CO₆⁵³⁺ as a centred octahedron: a lower bound from the local energy of a combination of Slater functions

An electron moves around these fixed nuclei, with positions (x, y, z) in bohr:
  1: charge 6 at (0, 0, 0)
  2: charge 8 at (0.36, 0, 0)
  3: charge 8 at (0, 0.36, 0)
  4: charge 8 at (−0.36, 0, 0)
  5: charge 8 at (0, −0.36, 0)
  6: charge 8 at (0, 0, 0.36)
  7: charge 8 at (0, 0, −0.36)
E is the ground-state energy. In atomic units, without the constant repulsion between the nuclei, H = −∇²/2 + V, where V is the sum over the nuclei of −(charge)/(distance from the nucleus). Write Δ for ∇².
A variational calculation with many Gaussians gives E ≈ −150.67 (computed). The task is to prove a lower bound without a basis set.

Terms that are alike share a coefficient, and are written as sums:
  Σ is over all the nuclei
  Σ_B is over nuclei 2, 3, 4, 5, 6 and 7
  Σ_K is over the pairs (1, 2), (1, 3), (1, 4), (1, 5), (1, 6) and (1, 7), 0.36 apart
  Σ_L is over the pairs (2, 3), (2, 5), (2, 6), (2, 7), (3, 4), (3, 6), (3, 7), (4, 5), (4, 6), (4, 7), (5, 6) and (5, 7), 0.51 apart
  Σ_T is over the triples (1, 2, 3), (1, 2, 5), (1, 2, 6), (1, 2, 7), (1, 3, 4), (1, 3, 6), (1, 3, 7), (1, 4, 5), (1, 4, 6), (1, 4, 7), (1, 5, 6) and (1, 5, 7)
Inside a sum, a, b and d are the electron's distances from the first, second and third nucleus. So |∇a| = 1 and Δa = 2/a, and c = ∇a·∇b is the cosine of the angle between the directions to the two nuclei. Also r² = x² + y² + z².

For a positive function P, which may have cusps but no kink across a surface, the local energy of φ = P is
  W = Hφ/φ = V − ΔP/(2P).
For any state ψ, integration by parts gives ⟨ψ|H − W|ψ⟩ = ∫|∇ψ − ψ∇φ/φ|²/2 ≥ 0, so E ≥ inf W (Barta's inequality). If P is a linear combination of fixed functions, W ≥ a given bound is one linear constraint on the coefficients for each point, so the best bound comes from linear programs, and needs no integrals. Only a few constraints are active. Adding a multiple of f to P changes W at the rate ((V − W)f − Δf/2)/P. The sum of these rates, weighted by the active constraints' Lagrange multipliers, is the rate at which the best bound starts to change, so it gives the coefficient's sign. The exception is an f that outgrows P far away, as a negative coefficient would then make P negative. Limits are for ε → 0⁺. Where W diverges, the constraint is that its leading coefficient is not negative, and the rates are those of that coefficient. The rates use the printed coefficients. Multipliers and optimized values are only computed. The multipliers add up to 1, apart from those where W diverges, and negligible ones are left out. “Proved” means that P > 0 and W ≥ the bound were verified for all configurations by interval arithmetic on boxes, with 1/r as a coordinate far away, and with each pole bounded through its coefficient. Proved bounds are rounded down, and the gaps and their percentages come from the bounds and E as printed.

Far away, W tends to −k²/2 if P falls off as exp(−kr), so the bound can only approach E if k ≤ √(−2E) ≈ 17.4. Start with equal orbitals on all the nuclei, P = Σ(exp(−16a)). At a nucleus, W has a pole with coefficient 16/P minus the charge. For one nucleus of each kind:
  nucleus 1: P ≈ 1.019, coefficient 9.702
  nucleus 2: P ≈ 1.004, coefficient 7.936
No pole is negative, and E ≥ −220 is proved, which leaves a gap of 69 to the computed E. W is lowest at (0.13, 0.13, 0.13), 0.23 from nucleus 1, which is constraint (1).

Each new term comes from a scan of simple ones, with exponents and constants sized from the variational calculation. Every candidate in turn is added, with all the coefficients roughly optimized, and is set aside if that fails or makes them very large. One of the rest is picked by how close its bound comes to the computed E, with a penalty for a long formula. The other candidates shown are sampled afterwards, favouring those that gain, but leaving out any that beat it or nearly tie. Pairs of the candidates shown are tried too, though some may be skipped. A pair is kept only if it looks clearly better than those tried that include the term picked and have no tiny coefficient. The search also tries dropping a term that it added earlier. These tries are reported only when they are adopted.

Round 1. About 60 candidates are tried for a term βf, including these:
  f = Σ_B(a² exp(−16a)), Δf = Σ_B((6 − 96a + 256a²) exp(−16a)). It outgrows P far away, so β ≥ 0.
  f = Σ_B(exp(−16a)/(0.5 + a)), Δf = Σ_B((−32/(a(0.5 + a)) + 256/(0.5 + a) − 2/(a(0.5 + a)²) + 32/(0.5 + a)² + 2/(0.5 + a)³) exp(−16a)).
  f = Σ_K(exp(−16b)/(0.5 + a)), Δf = Σ_K((−32/(b(0.5 + a)) + 256/(0.5 + a) − 2/(a(0.5 + a)²) + 32c/(0.5 + a)² + 2/(0.5 + a)³) exp(−16b)).
  f = Σ_K((a + b) exp(−8a − 8b)), Δf = Σ_K((2/a + 2/b − 64 − 16a/b − 16b/a + 128a + 128b − 32c + 128ac + 128bc) exp(−8a − 8b)). It outgrows P far away, so β ≥ 0.
  f = Σ_T(abd exp(−5.4a − 5.4b − 5.4d)).
With all the coefficients optimized again:
  f | rate at (1) | best β | bound
  Σ_B(a² exp(−16a)) | 2.9 | 79 | −190.9
  Σ_B(exp(−16a)/(0.5 + a)) | −16 | −0.40 | −211.0
  Σ_K(exp(−16b)/(0.5 + a)) | −4.2 | −0.12 | −219.2
  Σ_K((a + b) exp(−8a − 8b)) | 38 | 68 | −154.1
  Σ_T(abd exp(−5.4a − 5.4b − 5.4d)) | 2.8 | 99 | −176.5
Keep Σ_K((a + b) exp(−8a − 8b)), so that P = Σ(exp(−16a)) + β Σ_K((a + b) exp(−8a − 8b)).
With β = 68, E ≥ −154.3 is proved, which leaves a gap of 3.6.
At the optimum, the active constraints are:
  (1) (0.22, 0.22, 0.22), 0.34 from nuclei 2, 3 and 6: multiplier 0.9
  (2) (0, 0.305, 0), 0.055 from nucleus 3: multiplier 0.1

Round 2. About 60 candidates are tried for a term γf, including these:
  f = Σ_L((a + b) exp(−8a − 8b)), Δf = Σ_L((2/a + 2/b − 64 − 16a/b − 16b/a + 128a + 128b − 32c + 128ac + 128bc) exp(−8a − 8b)).
  f = Σ_L((a − b)² exp(−8a − 8b)), Δf = Σ_L((4(a − b)/a − 16(a − b)²/a − 4(a − b)/b − 16(a − b)²/b + 4(1 − c) + 128(1 + c)(a − b)²) exp(−8a − 8b)).
  f = Σ_K(exp(−8a − 16b)), Δf = Σ_K((−16/a − 32/b + 320 + 256c) exp(−8a − 16b)).
  f = Σ_K((a − b) exp(−16a)), Δf = Σ_K((2/a − 2/b − 64 + 32b/a + 256a − 256b + 32c) exp(−16a)).
  f = Σ_L(b² exp(−16a) + a² exp(−16b)), Δf = Σ_L((6 − 32b²/a + 256b² − 64bc) exp(−16a) + (6 − 32a²/b + 256a² − 64ac) exp(−16b)). It outgrows P far away, so γ ≥ 0.
  f = Σ_L(exp(−8a − 8b)), Δf = Σ_L((−16/a − 16/b + 128 + 128c) exp(−8a − 8b)).
With all the coefficients optimized again:
  f | rates at (1), (2) | weighted sum | best γ | bound
  Σ_L((a + b) exp(−8a − 8b)) | 0.50, 0.15 | 0.47 | 6.1 | −152.7
  Σ_L((a − b)² exp(−8a − 8b)) | −0.069, 0.49 | −0.013 | no gain (meaning under about 1% of what is left to gain)
  Σ_K(exp(−8a − 16b)) | −0.15, 3.1 | 0.18 | 1.2 | −154.0
  Σ_K((a − b) exp(−16a)) | 0.28, 0.65 | 0.32 | 0.13 | −154.1
  Σ_L(b² exp(−16a) + a² exp(−16b)) | −1.0, 2.3 | −0.67 | no gain
  Σ_L(exp(−8a − 8b)) | 0.37, 1.1 | 0.44 | 1.1 | −153.7
Keep Σ_L((a + b) exp(−8a − 8b)), so that P = Σ(exp(−16a)) + β Σ_K((a + b) exp(−8a − 8b)) + γ Σ_L((a + b) exp(−8a − 8b)).
With γ = 6 and β = 62, E ≥ −152.7 is proved, which leaves a gap of 2.0.
At the optimum, the active constraints are:
  (1) (0.53, 0, 0), 0.17 from nucleus 2: multiplier 0.77
  (2) (0, 0.12, 0), 0.12 from nucleus 1: multiplier 0.23

Round 3. About 60 candidates are tried for a term δf, including these:
  f = Σ_B(exp(−30a)), Δf = Σ_B((900 − 60/a) exp(−30a)).
  f = Σ_L((a² − b²) exp(−30a) + (b² − a²) exp(−30b)), Δf = Σ_L((−180a + 60b²/a + 900a² − 900b² + 120bc) exp(−30a) + (60a²/b − 180b − 900a² + 120ac + 900b²) exp(−30b)).
  f = Σ_T(abd exp(−5.4a − 5.4b − 5.4d)).
  f = Σ_K(b² exp(−16a)), Δf = Σ_K((6 − 32b²/a + 256b² − 64bc) exp(−16a)). It outgrows P far away, so δ ≥ 0.
With all the coefficients optimized again:
  f | rates at (1), (2) | weighted sum | best δ | bound
  Σ_B(exp(−30a)) | −5.1, −0.068 | −3.9 | −0.081 | −152.39
  Σ_L((a² − b²) exp(−30a) + (b² − a²) exp(−30b)) | 6.0, 0.038 | 4.6 | 0.091 | −152.32
  Σ_T(abd exp(−5.4a − 5.4b − 5.4d)) | 0.026, −0.0028 | 0.019 | 12 | −152.46
  Σ_K(b² exp(−16a)) | −0.051, −0.62 | −0.18 | no gain
Keep Σ_L((a² − b²) exp(−30a) + (b² − a²) exp(−30b)), so that P = Σ(exp(−16a)) + β Σ_K((a + b) exp(−8a − 8b)) + γ Σ_L((a + b) exp(−8a − 8b)) + δ Σ_L((a² − b²) exp(−30a) + (b² − a²) exp(−30b)).
With δ = 0.09, γ = 4.7 and β = 64, E ≥ −152.33 is proved, which leaves a gap of 1.7.

So far, P = Σ(exp(−16a)) + 64 Σ_K((a + b) exp(−8a − 8b)) + 4.7 Σ_L((a + b) exp(−8a − 8b)) + 0.09 Σ_L((a² − b²) exp(−30a) + (b² − a²) exp(−30b))
gives E ≥ −152.33. The gap is 1.1% of the binding energy, −E.

The search went further, and tried other values of k. Those steps are left out, as each gained little or was not proved, but they did lead to a better bound. The best one proved is E ≥ −152.22, which leaves a gap of 1.6, and comes from
  P = Σ(exp(−16a)) + 90 Σ_K((a + b) exp(−8a − 8b)) + 7.2 Σ_L((a + b) exp(−8a − 8b)) + 0.2 Σ_L((a² − b²) exp(−30a) + (b² − a²) exp(−30b)) + 0.3 Σ_L(b exp(−16a) + a exp(−16b)).